Testing nine moments of two boson modes

The a are boson annihilation operators. Does any state have these means?
  (a) ⟨a₂³⟩ = 0, ⟨a₁a₂²⟩ = −0.2, ⟨a₂†a₂⟩ = 0.94, ⟨a₂†²a₁⟩ = 0.08, ⟨a₂†²a₂²⟩ = 0.74, ⟨a₂†a₁a₂²⟩ = 0, ⟨a₂†a₁²a₂⟩ = −0.3, ⟨a₂†²a₁a₂⟩ = 0.48, ⟨a₁†a₂†a₁a₂⟩ = 0.36
  (b) ⟨a₂³⟩ = 0, ⟨a₁a₂²⟩ = 0, ⟨a₂†a₂⟩ = 0.96, ⟨a₂†²a₁⟩ = 0.08, ⟨a₂†²a₂²⟩ = 0.16, ⟨a₂†a₁a₂²⟩ = 0, ⟨a₂†a₁²a₂⟩ = −0.2, ⟨a₂†²a₁a₂⟩ = 0.16, ⟨a₁†a₂†a₁a₂⟩ = 0.16
  (c) ⟨a₂³⟩ = −0.1, ⟨a₁a₂²⟩ = 0, ⟨a₂†a₂⟩ = 0.35, ⟨a₂†²a₁⟩ = 0.4, ⟨a₂†²a₂²⟩ = 0.3, ⟨a₂†a₁a₂²⟩ = 0.2, ⟨a₂†a₁²a₂⟩ = 0, ⟨a₂†²a₁a₂⟩ = 0.1, ⟨a₁†a₂†a₁a₂⟩ = 0.05
  (d) ⟨a₂³⟩ = 0.6, ⟨a₁a₂²⟩ = 0.1, ⟨a₂†a₂⟩ = 0.76, ⟨a₂†²a₁⟩ = 0.34, ⟨a₂†²a₂²⟩ = 0.34, ⟨a₂†a₁a₂²⟩ = −0.1, ⟨a₂†a₁²a₂⟩ = 0, ⟨a₂†²a₁a₂⟩ = −0.12, ⟨a₁†a₂†a₁a₂⟩ = 0.16

(a) For A = x₁·a₂† + x₂·a₁†a₂ + x₃·a₁a₂ + x₄·a₂² with real x, every state has ⟨A†A⟩ = xᵀMx ≥ 0. Here Mᵢⱼ is the real part of ⟨Oᵢ†Oⱼ⟩, for the operators O in A. The given means are real, so the adjoint of each operator has the same mean:
  M₁₁ = 1 + ⟨a₂†a₂⟩; M₁₂ = ⟨a₂†²a₁⟩; M₁₃ = ⟨a₁a₂²⟩; M₁₄ = ⟨a₂³⟩
  M₂₂ = ⟨a₂†a₂⟩ + ⟨a₁†a₂†a₁a₂⟩; M₂₃ = ⟨a₂†a₁²a₂⟩; M₂₄ = ⟨a₂†a₁a₂²⟩
  M₃₃ = ⟨a₁†a₂†a₁a₂⟩; M₃₄ = ⟨a₂†²a₁a₂⟩
  M₄₄ = ⟨a₂†²a₂²⟩
With the given numbers, M = [[1.94, 0.08, −0.2, 0], [0.08, 1.3, −0.3, 0], [−0.2, −0.3, 0.36, 0.48], [0, 0, 0.48, 0.74]]. No principal 2 × 2 minor is negative. Completing squares,
  50xᵀMx = (1/37)(24x₃ + 37x₄)² + (5/666)(−74x₁ − 111x₂ + 18x₃)² + (1/4527)(503x₁ − 519x₂)² − (87523/1006)x₂².

The squared forms are independent, so a negative coefficient makes xᵀMx negative for some x, and no state has these means. For example, A = 3a₁a₂ + a₁†a₂ − 2a₂² demands ⟨a₂†a₂⟩ − 4⟨a₂†a₁a₂²⟩ − 12⟨a₂†²a₁a₂⟩ + 6⟨a₂†a₁²a₂⟩ + 10⟨a₁†a₂†a₁a₂⟩ + 4⟨a₂†²a₂²⟩ ≥ 0, but 0.94 − 12·0.48 + 6·(−0.3) + 10·0.36 + 4·0.74 = −0.06.

(b) With the given numbers, M = [[1.96, 0.08, 0, 0], [0.08, 1.12, −0.2, 0], [0, −0.2, 0.16, 0.16], [0, 0, 0.16, 0.16]]. Completing squares,
  25xᵀMx = 4(x₃ + x₄)² + (1/49)(49x₁ + 2x₂)² + (1/67032)(1368x₂ − 245x₃)² − (1225/1368)x₃².

No state has these means: A = 3a₁a₂ + a₁†a₂ − 3a₂² demands ⟨a₂†a₂⟩ − 6⟨a₂†a₁a₂²⟩ − 18⟨a₂†²a₁a₂⟩ + 6⟨a₂†a₁²a₂⟩ + 10⟨a₁†a₂†a₁a₂⟩ + 9⟨a₂†²a₂²⟩ ≥ 0, but 0.96 − 18·0.16 + 6·(−0.2) + 10·0.16 + 9·0.16 = −0.08.

(c) With the given numbers, M = [[1.35, 0.4, 0, −0.1], [0.4, 0.4, 0, 0.2], [0, 0, 0.05, 0.1], [−0.1, 0.2, 0.1, 0.3]]. Completing squares,
  20xᵀMx = (x₃ + 2x₄)² + 2(−x₁ + 2x₂ + x₄)² + (1/25)(25x₁ + 12x₂)² − (144/25)x₂².

No state has these means: A = a₂† − 3a₁a₂ − 2a₁†a₂ + 2a₂² demands 1 + 5⟨a₂†a₂⟩ − 6⟨a₁a₂²⟩ − 4⟨a₂†²a₁⟩ + 4⟨a₂³⟩ − 8⟨a₂†a₁a₂²⟩ − 12⟨a₂†²a₁a₂⟩ + 12⟨a₂†a₁²a₂⟩ + 13⟨a₁†a₂†a₁a₂⟩ + 4⟨a₂†²a₂²⟩ ≥ 0, but 1 + 5·0.35 − 4·0.4 + 4·(−0.1) − 8·0.2 − 12·0.1 + 13·0.05 + 4·0.3 = −0.2.

(d) With the given numbers, M = [[1.76, 0.34, 0.1, 0.6], [0.34, 0.92, 0, −0.1], [0.1, 0, 0.16, −0.12], [0.6, −0.1, −0.12, 0.34]]. Completing squares,
  50xᵀMx = (1/8)(5x₁ + 8x₃ − 6x₄)² + (1/8)(27x₁ − 4x₂ + 10x₄)² + (1/176)(61x₁ + 88x₂)² − (4821/176)x₁².

No state has these means: A = a₂† − 2a₁a₂ − a₁†a₂ − 2a₂² demands 1 + 2⟨a₂†a₂⟩ − 4⟨a₁a₂²⟩ − 2⟨a₂†²a₁⟩ − 4⟨a₂³⟩ + 4⟨a₂†a₁a₂²⟩ + 8⟨a₂†²a₁a₂⟩ + 4⟨a₂†a₁²a₂⟩ + 5⟨a₁†a₂†a₁a₂⟩ + 4⟨a₂†²a₂²⟩ ≥ 0, but 1 + 2·0.76 − 4·0.1 − 2·0.34 − 4·0.6 + 4·(−0.1) + 8·(−0.12) + 5·0.16 + 4·0.34 = −0.16.